Cluster expansion of a lattice gas on the bcc lattice: how to share the energy among clusters

The infinite bcc lattice consists of the integer points (x, y, z) with all three coordinates even or all odd, with metric R² = x² + y² + z². Each site has an occupation n = 0 or 1, and H = Σ V nᵢnⱼ + Σ W nᵢnⱼnₖ + Σ Y nᵢnⱼnₖnₗ − Σ μ nᵢ, counting each pair once, with couplings labelled by symmetry class. W₁ acts on every image of the triangle (0,0,0), (2,0,0), (1,1,1) (12 per site). W₂ acts on every image of the triangle (0,0,0), (2,2,0), (1,1,1) (12 per site). W₃ acts on every image of the right triangle (0,0,0), (2,0,0), (0,2,0) (12 per site). Y acts on every image of the tetrahedron (0,0,0), (2,0,0), (1,−1,1), (1,1,1) (6 per site).

class | R² | example | pairs per site
1 | 3 | (0,0,0) to (1,1,1) | 4
2 | 4 | (0,0,0) to (2,0,0) | 3
3 | 8 | (0,0,0) to (2,2,0) | 6

Bound the ground-state energy per site, E₀, for (V₁, V₂, V₃, W₁, W₂, W₃, Y, μ) = (10, 7, 4, 4, 1, −1, −3, 32), (8, 4, 4, −1, 1, −2, −1, 17) and (5, 3, 1, 1, 1, 1, −2, 85).

Lower bounds given as decimals are rounded down. Gaps come from the printed bounds.

With spatial averages θ = ⟨n⟩, P = ⟨nᵢnⱼ⟩, T = ⟨nᵢnⱼnₖ⟩ and U = ⟨nᵢnⱼnₖnₗ⟩, the energy per site is E = 4V₁P₁ + 3V₂P₂ + 6V₃P₃ + 12W₁T₁ + 12W₂T₂ + 12W₃T₃ + 6YU − μθ. If a cluster's energy ε averages to E over its symmetry images, then E₀ ≥ min ε. Equal shares divide each coefficient by the number of such terms in the cluster. Optimized shares, from a linear program, move weight between terms that are congruent under the lattice's symmetries. Consistent marginals also allow differences of congruent products that are not in H, which average to zero too. Every bound is checked exactly on all states. The clusters need not be nested, and a site's letter also stands for its value.

sites | cluster | terms in θ, P₁, P₂, P₃, T₁, T₂, T₃, U | states up to symmetry
6 | a (1,1,−1), b (0,0,0), c (2,0,0), d (0,2,0), e (2,2,0), f (1,1,1) | 6, 8, 5, 2, 12, 4, 4, 4 | 18
8 | a (1,1,−1), b (0,0,0), c (2,0,0), d (0,2,0), e (1,−1,1), f (−1,1,1), g (1,1,1), k (0,0,2) | 8, 13, 6, 6, 18, 12, 6, 6 | 46
9 | a (0,−2,0), b (−2,0,0), c (0,0,0), d (2,0,0), e (0,2,0), f (−1,−1,1), g (1,−1,1), k (−1,1,1), l (1,1,1) | 9, 12, 8, 6, 16, 6, 8, 4 | 102
10 | a (0,0,0), b (2,0,0), c (0,2,0), d (2,2,0), e (−1,1,1), f (1,1,1), g (0,0,2), k (2,0,2), l (0,2,2), m (2,2,2) | 10, 12, 13, 12, 20, 14, 24, 4 | 220
13 | a (0,0,0), b (2,0,0), c (0,2,0), d (2,2,0), e (1,−1,1), f (−1,1,1), g (1,1,1), k (3,1,1), l (1,3,1), m (0,0,2), o (2,0,2), p (0,2,2), r (2,2,2) | 13, 24, 16, 16, 44, 28, 28, 16 | 708

The 6-site cluster can be checked by hand. The table below lists its states up to symmetry, with their sums of the terms in θ, P₁, P₂, P₃, T₁, T₂, T₃, U, and their energies.
For (10, 7, 4, 4, 1, −1, −3, 32), equal shares for (θ, P₁, P₂, P₃, T₁, T₂, T₃, U) are (−16/3, 5, 21/5, 12, 4, 3, −3, −9/2), which gives ε₁ ≥ −97/15. Adding −(17/21)(a + f) + (17/42)(b + c + d + e) − (17/35)(bc + bd + ce + de) + (68/35)af, which averages to 0, gives ε₁′ ≥ −43/7.
For (8, 4, 4, −1, 1, −2, −1, 17), equal shares are (−17/6, 4, 12/5, 12, −1, 3, −6, −3/2), which gives ε₂ ≥ −49/15. Adding −(13/42)(a + f) + (13/84)(b + c + d + e) − (13/70)(bc + bd + ce + de) + (26/35)af, which averages to 0, gives ε₂′ ≥ −22/7.
For (5, 3, 1, 1, 1, 1, −2, 85), equal shares are (−85/6, 5/2, 9/5, 3, 1, 3, 3, −3), which gives ε₃ ≥ −631/15. Adding (1/9)(a + f) − (1/18)(b + c + d + e) − (22/15)(bc + bd + ce + de) + (88/15)af, which averages to 0, gives ε₃′ ≥ −338/9.

abcdef | sums of its terms | 30ε₁ | 14ε₁′ | 30ε₂ | 28ε₂′ | 30ε₃ | 18ε₃′
000000 | 0, 0, 0, 0, 0, 0, 0, 0 | 0 | 0 | 0 | 0 | 0 | 0
000001 | 1, 0, 0, 0, 0, 0, 0, 0 | −160 | −86 | −85 | −88 | −425 | −253
000010 | 1, 0, 0, 0, 0, 0, 0, 0 | −160 | −69 | −85 | −75 | −425 | −256
000011 | 2, 1, 0, 0, 0, 0, 0, 0 | −170 | −85 | −50 | −51 | −775 | −464
000110 | 2, 0, 1, 0, 0, 0, 0, 0 | −194 | −86 | −98 | −88 | −796 | −506
000111 | 3, 2, 1, 0, 1, 0, 0, 0 | 66 | 24 | 27 | 20 | −1041 | −651
001100 | 2, 0, 0, 1, 0, 0, 0, 0 | 40 | 30 | 190 | 186 | −760 | −458
001101 | 3, 2, 0, 1, 0, 1, 0, 0 | 270 | 126 | 435 | 406 | −945 | −567
001110 | 3, 0, 2, 1, 0, 0, 1, 0 | 42 | 23 | 69 | 67 | −987 | −648
001111 | 4, 3, 2, 1, 2, 1, 1, 0 | 662 | 301 | 374 | 343 | −1037 | −676
011110 | 4, 0, 4, 2, 0, 0, 4, 0 | 224 | 100 | −52 | −52 | −944 | −676
011111 | 5, 4, 4, 2, 4, 2, 4, 0 | 1324 | 602 | 403 | 364 | −769 | −569
100001 | 2, 0, 1, 0, 0, 0, 0, 0 | −194 | −86 | −98 | −88 | −796 | −368
100011 | 3, 2, 1, 0, 1, 0, 0, 0 | 66 | 41 | 27 | 33 | −1041 | −516
100111 | 4, 4, 2, 0, 4, 0, 0, 1 | 557 | 269 | 119 | 118 | −1262 | −676
101101 | 4, 4, 1, 1, 2, 2, 0, 0 | 866 | 420 | 692 | 658 | −1016 | −502
101111 | 5, 6, 3, 1, 7, 2, 1, 2 | 1498 | 707 | 571 | 539 | −1123 | −620
111111 | 6, 8, 5, 2, 12, 4, 4, 4 | 2490 | 1162 | 630 | 588 | −780 | −468

For (10, 7, 4, 4, 1, −1, −3, 32), take particles only at (0,0,0), with periods (1,1,1), (−1,3,−1), (−1,−1,3) (4-site cell, space group R-3m). Its moments (θ, P₁, P₂, P₃, T₁, T₂, T₃, U) are (1/4, 1/16, 0, 0, 0, 0, 0, 0), so E₀ ≤ −11/2. The table gives a lowest state of each cluster under equal shares, and its lower bounds. Gaps, in brackets, are relative to the ordering energy (a uniformly random configuration’s energy minus this one’s), 81/8 + 11/2 = 125/8. Consistent marginals gain nothing over optimized shares on these clusters.

sites | lowest state | equal | optimized
6 | 000110 | −97/15 (6.2%) | −43/7 (4.1%)
8 | 00011000 | −8 (16%) | −32/5 (5.8%)
9 | 000011100 | −193/24 (16%) | −43/6 (11%)
10 | 0001100101 | −1049/130 (16%) | −139/25 (0.38%)
13 | 0001110000001 | −7.034 (9.8%) | −11/2

So E₀ = −11/2. On 6 sites equal shares pick 000110, which, averaged over the cluster's symmetries, gives ⟨b⟩ = 1/2 but ⟨a⟩ = 0, although these are congruent.

For (8, 4, 4, −1, 1, −2, −1, 17), take particles only where z ≡ 0 mod 3 (3-site cell, C11b order). Its moments are (1/3, 0, 2/9, 1/9, 0, 0, 1/9, 0), so E₀ ≤ −3. Gaps, in brackets, are relative to the ordering energy, 41/8 + 3 = 65/8. Consistent marginals gain nothing over optimized shares on these clusters.

sites | lowest state | equal | optimized
6 | 000110 | −49/15 (3.3%) | −22/7 (1.8%)
8 | 00011000 | −17/4 (15%) | −17/5 (4.9%)
9 | 000001111 | −50/9 (31%) | −11/3 (8.2%)
10 | 0101100101 | −125/26 (22%) | −3
13 | 1111000001111 | −367/91 (13%) | −3

So E₀ = −3.

For (5, 3, 1, 1, 1, 1, −2, 85), take vacancies only at (0,0,0), with periods (1,1,1), (−1,3,−1), (−1,−1,3) (4-site cell, space group R-3m). Its moments are (3/4, 9/16, 1/2, 1/2, 3/8, 3/8, 1/4, 1/4), so E₀ ≤ −36. Gaps, in brackets, are relative to the ordering energy, −30 + 36 = 6. Consistent marginals gain nothing over optimized shares on these clusters.

sites | lowest state | equal | optimized
6 | 100111 | −631/15 (101%) | −338/9 (26%)
8 | 10111101 | −2211/52 (109%) | −369/10 (15%)
9 | 110110110 | −41 (83%) | −451/12 (26%)
10 | 0111101101 | −43.656 (128%) | −544/15 (4.4%)
13 | 0110110110110 | −39.461 (58%) | −36

So E₀ = −36. On 6 sites equal shares pick 100111, which gives ⟨af⟩ = 1 but ⟨bc⟩ = 1/4.

The linear programs for the two largest clusters took 0.1 s on 10 sites and 0.5 s on 13 sites.